An expectation value from energy bounds for a linear-plus-cubic potential in three dimensions

(a) A particle in three dimensions has H = −∇² + V with V = r³ + r/4 (ħ²/2m = 1). E₀ is its lowest energy. Enclose ⟨r⟩₀, the average in the eigenstate of energy E₀.
(b) E₀ is its lowest energy with angular momentum ℓ = 1. The rest is as in (a).
(c) E₀ is its lowest energy with angular momentum ℓ = 3. The rest is as in (a).

Bounds are rounded outwards (lower ones down, upper ones up). Gaps and percentages come from the rounded numbers as printed.

(a) The ground state has no node, so work among radial states. Here ∇²ψ = ψ″ + 2ψ′/r, with weight r².

If H + λO ≥ e, then E₀ + λ⟨O⟩₀ ≥ e. With an upper bound on E₀, each sign of λ bounds ⟨O⟩₀ from one side. Here O = r. The state ψ = e^(−a²r²/2) has ⟨rⁿ⁺²⟩/⟨rⁿ⟩ = (n + 3)/(2a²) and ⟨r⟩ = 2/(√π·a), and kinetic energy 3a²/2. So ⟨H⟩ = 3a²/2 + 4/(√π·a³) + 1/(2√π·a), which has a minimum near a = 1.19, and a = 6/5 gives E₀ ≤ 54/25 + 125/(54√π) + 5/(12√π) < 3.702. That decimal is used below.

For real W(r), integrating ‖ψ′ + Wψ‖² by parts gives H = A†A + U, with A = d/dr + W and U = V + div W − W², where div W = W′ + 2W/r (it is enough to treat ψ that vanish near r = 0). As A†A ≥ 0, H ≥ inf U, and a number lies under U if the difference can be written with no negative term.

With λ = 3, V becomes r³ + 13r/4. For W = 17r/10 + 9/100,
  div W = 51/10 + 9/(50r) and W² = 289r²/100 + 153r/500 + 81/10000
  U = r³ − 289r²/100 + 368r/125 + 50919/10000 + 9/(50r)
  r(U − 158/25) = r⁴ − 289r³/100 + 368r²/125 − 12281r/10000 + 9/50 = (r − 2/5)²[(r − 209/200)² + 9173/880000] + (1681/176000)(r − 126/205)² ≥ 0
so H + 3O ≥ 158/25 = 6.32. Hence ⟨O⟩₀ ≥ (158/25 − 3.702)/3 = 1309/1500 > 0.872.

With λ = −3, V becomes r³ − 11r/4. For W = 3r/2 − 19/20 + 3/(10r),
  div W = 9/2 − 19/(10r) + 3/(10r²) and W² = 9r²/4 − 57r/20 + 721/400 − 57/(100r) + 9/(100r²)
  U = r³ − 9r²/4 + r/10 + 1079/400 − 133/(100r) + 21/(100r²)
  r²(U − 689/2160) = r⁵ − 9r⁴/4 + r³/10 + 3211r²/1350 − 133r/100 + 21/100 = (r − 4/3)²[(r − 1/3)²(r + 83/80) + 11r²/240 + r/72] + (41/3600)(r − 2/3)² ≥ 0
so H − 3O ≥ 689/2160 > 0.318. Hence ⟨O⟩₀ ≤ (689/2160 − 3.702)/(−3) < 1.128.

So 0.872 ≤ ⟨r⟩₀ ≤ 1.128, a gap of 66% of the observable's standard deviation (0.390). Numerically (uncertified) ⟨r⟩₀ ≈ 0.9560. On the same scale the lower bound misses it by 22%, and the upper by 44%.

(b) Writing ψ = rYf(r), with Y a spherical harmonic, makes f a radial function in 5 dimensions, with ∇²f = f″ + 4f′/r and weight r⁴.

The state f = e^(−a²r²/2) has ⟨rⁿ⁺²⟩/⟨rⁿ⟩ = (n + 5)/(2a²) and ⟨r⟩ = 8/(3√π·a), and kinetic energy 5a²/2. So ⟨H⟩ = 5a²/2 + 8/(√π·a³) + 2/(3√π·a), which has a minimum near a = 1.23, and a = 5/4 gives E₀ ≤ 125/32 + 512/(125√π) + 8/(15√π) < 6.519. That decimal is used below.

For real W(r), integrating ‖f′ + Wf‖² by parts gives H = A†A + U, with A = d/dr + W and U = V + div W − W², where div W = W′ + 4W/r (it is enough to treat f that vanish near r = 0).

With λ = 3, V becomes r³ + 13r/4. For W = 19r/10,
  div W = 19/2 and W² = 361r²/100
  U = r³ − 361r²/100 + 13r/4 + 19/2
  U − 151/16 = r³ − 361r²/100 + 13r/4 + 1/16 = r(r − 11/6)² + (4/81)(r − 9/8)² + 59r²/8100 ≥ 0
so H + 3O ≥ 151/16 > 9.437. Hence ⟨O⟩₀ ≥ (151/16 − 6.519)/3 = 5837/6000 > 0.972.

With λ = −3, V becomes r³ − 11r/4. For W = 2r − 17/10 + 7/(10r),
  div W = 10 − 34/(5r) + 21/(10r²) and W² = 4r² − 34r/5 + 569/100 − 119/(50r) + 49/(100r²)
  U = r³ − 4r² + 81r/20 + 431/100 − 221/(50r) + 161/(100r²)
  r²(U − 62/25) = r⁵ − 4r⁴ + 81r³/20 + 183r²/100 − 221r/50 + 161/100 = (r − 3/4)²[(r − 7/4)²(r + 7/8) + (1/8)(r − 21/20)² + 11/640] + (1/128)(r − 13/10)² + 117/51200 ≥ 0
so H − 3O ≥ 62/25 = 2.48. Hence ⟨O⟩₀ ≤ (62/25 − 6.519)/(−3) = 4039/3000 < 1.347.

So 0.972 ≤ ⟨r⟩₀ ≤ 1.347, a gap of 98% of the observable's standard deviation (0.382). Numerically (uncertified) ⟨r⟩₀ ≈ 1.2303. On the same scale the lower bound misses it by 68%, and the upper by 31%.

(c) Writing ψ = r³Yf(r), with Y a spherical harmonic, makes f a radial function in 9 dimensions, with ∇²f = f″ + 8f′/r and weight r⁸.

The state f = e^(−a²r²/2) has ⟨rⁿ⁺²⟩/⟨rⁿ⟩ = (n + 9)/(2a²) and ⟨r⟩ = 128/(35√π·a), and kinetic energy 9a²/2. So ⟨H⟩ = 9a²/2 + 128/(7√π·a³) + 32/(35√π·a), which has a minimum near a = 1.29, and a = 32/25 gives E₀ ≤ 4608/625 + 15625/(1792√π) + 5/(7√π) < 12.696. That decimal is used below.

For real W(r), integrating ‖f′ + Wf‖² by parts gives H = A†A + U, with A = d/dr + W and U = V + div W − W², where div W = W′ + 8W/r (it is enough to treat f that vanish near r = 0).

With λ = 2, V becomes r³ + 9r/4. For W = 7r/4,
  div W = 63/4 and W² = 49r²/16
  U = r³ − 49r²/16 + 9r/4 + 63/4
  U − 187/12 = r³ − 49r²/16 + 9r/4 + 1/6 = r(r − 19/12)² + (5/48)(r − 37/30)² + 71/8640 ≥ 0
so H + 2O ≥ 187/12 > 15.583. Hence ⟨O⟩₀ ≥ (187/12 − 12.696)/2 = 4331/3000 > 1.443.

With λ = −2, V becomes r³ − 7r/4. For W = 9r/4 − 23/12 + 1/r,
  div W = 81/4 − 46/(3r) + 7/r² and W² = 81r²/16 − 69r/8 + 1177/144 − 23/(6r) + 1/r²
  U = r³ − 81r²/16 + 55r/8 + 1739/144 − 23/(2r) + 6/r²
  r²(U − 373/40) = r⁵ − 81r⁴/16 + 55r³/8 + 1981r²/720 − 23r/2 + 6 = (r − 2)²[r(r − 6/5)² + (107/80)(r − 563/535)² + 4031/214000] + r²/720 ≥ 0
so H − 2O ≥ 373/40 = 9.325. Hence ⟨O⟩₀ ≤ (373/40 − 12.696)/(−2) = 3371/2000 < 1.686.

So 1.443 ≤ ⟨r⟩₀ ≤ 1.686, a gap of 66% of the observable's standard deviation (0.367). Numerically (uncertified) ⟨r⟩₀ ≈ 1.6095. On the same scale the lower bound misses it by 45%, and the upper by 21%.